Anticommutation bounds for the Γ model on a 9-site fragment of the honeycomb lattice

With Pauli matrices X, Y, Z on 9 sites, H is the sum of
−YᵢZⱼ − ZᵢYⱼ on i–j = 2–3, 5–8, 7–9
−XᵢZⱼ − ZᵢXⱼ on i–j = 2–4, 5–6, 7–8
−XᵢYⱼ − YᵢXⱼ on i–j = 1–2, 3–5, 4–7
Bound its lowest eigenvalue E₀.

Bounds, including those on the stars' eigenvalues, are rounded outwards (lower ones down, upper ones up). Percentages come from the printed bounds.

The 18 terms alone give E₀ ≥ −18×1 = −18. If strings P anticommute in pairs, (Σ cP)² = Σ c². Split H into such groups, and add up their minima:
  −Y₂Z₃ − Z₂X₄ − Y₁X₂ ≥ −√3
  −Z₂Y₃ − X₂Z₄ − X₁Y₂ ≥ −√3
  −Y₅Z₈ − Z₅X₆ − Y₃X₅ ≥ −√3
  −Z₅Y₈ − X₅Z₆ − X₃Y₅ ≥ −√3
  −Y₇Z₉ − Z₇X₈ − Y₄X₇ ≥ −√3
  −Z₇Y₉ − X₇Z₈ − X₄Y₇ ≥ −√3
So E₀ ≥ −6×√3 ≥ −10.393.

Or split H into stars, each with half of each of one site's bonds. Their lowest eigenvalues are at least −1 for {1,6,9}, −1.708 for {2,5,7} and −1.367 for {3,4,8}, so E₀ ≥ −12.225.

From above, take a stabilizer state with Y₇Z₉ = Z₇Y₉ = X₁Y₂ = Y₁X₂ = X₃Y₅ = Y₃X₅ = +1. The other 12 terms average 0, as each anticommutes with one of these (Y₂Z₃ with Y₁X₂, Z₂Y₃ with X₁Y₂, Y₅Z₈ with Y₃X₅, Z₅Y₈ with X₃Y₅, X₂Z₄ with X₁Y₂, Z₂X₄ with X₁Y₂, X₅Z₆ with X₃Y₅, Z₅X₆ with X₃Y₅, …). So E₀ ≤ −6×1 = −6.

Diagonalization certifies −9.80264 ≤ E₀ ≤ −9.80263. Relative to that upper bound, the groups are 6.0% off, the stars 25% and the stabilizer state 39%. A moment bound minimizes ⟨H⟩ requiring only ⟨O†O⟩ ≥ 0, for O in the span of 1 and:
  the 27 single Paulis (324 moments after symmetry): no gain over −18
  the 18 terms, knowing only which anticommute (Lovász): E₀ ≥ −10.393, 6.0% off
  the terms, with their true products (135 moments): E₀ ≥ −10.393, 6.0% off
  + all strings on a site or bond (2268 moments, 3 s): E₀ ≥ −10.209, 4.1% off
  + products of touching terms (3567 moments, 10 s): E₀ ≥ −9.977, 1.8% off

Uncertified means of each type of term:
term | Lovász | last relaxation | a ground state
YZ | 0.577 | 0.547 | 0.538
ZY | 0.577 | 0.560 | 0.550
XZ | 0.577 | 0.547 | 0.538
ZX | 0.577 | 0.560 | 0.550
XY | 0.577 | 0.556 | 0.547
YX | 0.577 | 0.556 | 0.547